The dipole moment μ_z of sextet MnS from density matrices under an energy cap

MnS has a bond of 2.06 Å, with z pointing from Mn to S. Ĥ is the Coulomb Hamiltonian of 11 electrons (30 more are frozen) in 9 orbitals: 10σ² 4π⁴ 1δ² 11σ¹ 5π² of Hartree–Fock (ROHF) in def2-TZVP, and the virtual combination closest to the MINAO space. Its rounded integrals define a finite-basis problem, not the continuum one. Energies are in mEh, with totals counted from E(ROHF) = −1547.352 Eh. The spin-averaged Fock levels are 10σ −345 (77% on S), 4π −310 (95% on S), 1δ −176 (100% on Mn), 11σ −170 (99% on Mn), 5π −163 (96% on Mn) and 12σ 52 (69% on Mn). Percentages are uncertified weights of orbitals on atoms and, below, of vectors in excitations i → a of the ROHF determinant (only the largest are listed).

ψ is the lowest of 192 ⁶A₁ states (in C₂v), and A is the dipole moment μ_z, Σqz over all charges q, about the centre of nuclear charge (in D). Operators are projected on these states. Enclose ⟨A⟩ in ψ by semidefinite programs over the 498 elements of the spin-averaged one- and two-electron density matrices, given the electron number N, the spin S and an upper bound U on the energy. Only the mean of S² is imposed, which is weaker than working in the state of largest S_z. Bounds are rounded outwards. Widths are taken from the printed bounds; other table entries, intermediate steps and diagnostics use unrounded values.

The one-electron matrix of A has the rounded eigenvalues −6.64, −5.09 (×2), 3.81, 3.87 (×2), 3.97 (×2), 5, and the frozen electrons add −0.99. Filling the unrounded ones from either end with 8 up spins and 3 down spins gives A₋ = −15.2 ≤ A ≤ A₊ = 26.3. Shell by shell, ROHF gives −0.990 (frozen electrons) − 2×3.987 (10σ) − 4×4.839 (4π) + 2×3.871 (1δ) + 3.784 (11σ) + 2×3.728 (5π) ≈ −9.34. Every state has ⟨O†O⟩ ≥ 0 for O ~ aa (D), a†a† (Q) and a†a (G), and ⟨O†O + OO†⟩ ≥ 0 for aaa (T1) and a†aa (T2). For O ~ a†a that keep its spin and spatial symmetry, the eigenstate ψ also obeys 8 Brillouin equations ⟨[Ĥ, O]⟩ = 0 (B) and, being the lowest, stability, ⟨[O†, [Ĥ, O]]⟩ ≥ 0 (St). So ⟨A⟩ lies between the extremes of A over all density matrices that pass these tests and have ⟨Ĥ⟩ ≤ U; no gap is needed. With U = −19.70, from full CI, verified dual solutions give these intervals, whose widths are in units of 1.49, the distance from ROHF's −9.34 to the uncertified true −7.85:
conditions | largest block | seconds | energy ≥ | ⟨A⟩ | width
D and occupations ≤ 2 | 17 | 0.55 | −8217 | [−15.4, 29.9] | 30
DQ | 17 | 0.74 | −1334 | [−15.2, 20.2] | 24
DQG | 25 | 2.2 | −32 | [−10.1, −4.2] | 4.0
DQG + B | 25 | 2.0 | −32 | [−8.8, −5.0] | 2.6
DQG + T1 + T2 | 196 | 80 | −21.7 | [−8.9, −6.4] | 1.7
DQG + T1 + T2 + B | 196 | 83 | −21.7 | [−8.4, −6.9] | 1.0

B removes 36% of the DQG width. It cannot raise the energy bound, since the relaxed set is closed under orbital rotations. T1 and T2 take the distance from that bound to U from 12.3 to 2, for which a square-root law predicts a width of 5.9×√(2/12.3) ≈ 2.4; it is 2.5. Keeping occupations between 0 and 2, DQG + B gives [−8.8, −5.0] without D, [−9.4, −2.0] without Q and [−12.4, 20.0] without G.

On states of this N and S, with the squares O†O sorted by O's spin, the DQG certificates read, with rounded multipliers, A + 10.1 ⪰ 0.122(U − Ĥ) + squares, whose mean in ψ includes 52% from singlet G, 18% from triplet Q and 15% from triplet G; and −4.2 − A ⪰ 0.118(U − Ĥ) + squares, whose mean in ψ includes 71% from singlet G, 15% from singlet Q and 9.4% from triplet Q. DQG's extreme one-electron density matrices (uncertified) differ most in:
element | of A | at the minimum | in ψ | at the maximum
10σ–12σ | 4.85 | −0.181 | 0.053 | 0.169
12σ | 2.37 | 0.091 | 0.111 | 0.363
11σ–12σ | 0.21 | 0.073 | 0.092 | 0.216
10σ | −3.99 | 1.933 | 1.901 | 1.793
The minimum has |⟨[Ĥ, O]⟩| = 130 for the rotation of 10σ into 12σ, and a violated doublet T2 condition, led by a†(1δ) a(12σ) a(10σ). The maximum has |⟨[Ĥ, O]⟩| = 140 for the rotation of 10σ into 12σ, and a violated doublet T2 condition, led by a†(11σ) a(11σ) a(12σ).

Looser caps give these intervals, beside the extremes over genuine states under the same cap:
cap U | all ⁶A₁ states (uncertified) | DQG | DQG + B | DQG + B + St
none | – | [−15.2, 29.9] | [−11.9, 29.8] | [−10.0, 18.9]
0 (ROHF) | [−11.5, −4.2] | [−11.9, −2.4] | [−9.5, −3.6] | [−9.4, −3.6]
−19.1 (CISD) | [−8.5, −7.2] | [−10.2, −4.1] | [−8.8, −5.0] | [−8.8, −5.0]
−19.70 (full CI) | [−7.90, −7.79] | [−10.1, −4.2] | [−8.8, −5.0] | [−8.8, −5.0]

Under the ROHF cap, DQG + B gives a narrower interval than perfect knowledge of which density matrices belong to states would. With no cap, B and St leave 64% of DQG's interval, and B alone 92%. The ROHF value, −9.34, is first excluded by DQG + B, and DQG + T1 + T2 + B proves that correlation in this space raises ⟨A⟩ by 0.9 to 2.5 D. ⟨A⟩ is negative, as DQG is the first to prove, so that the S end is the negative one.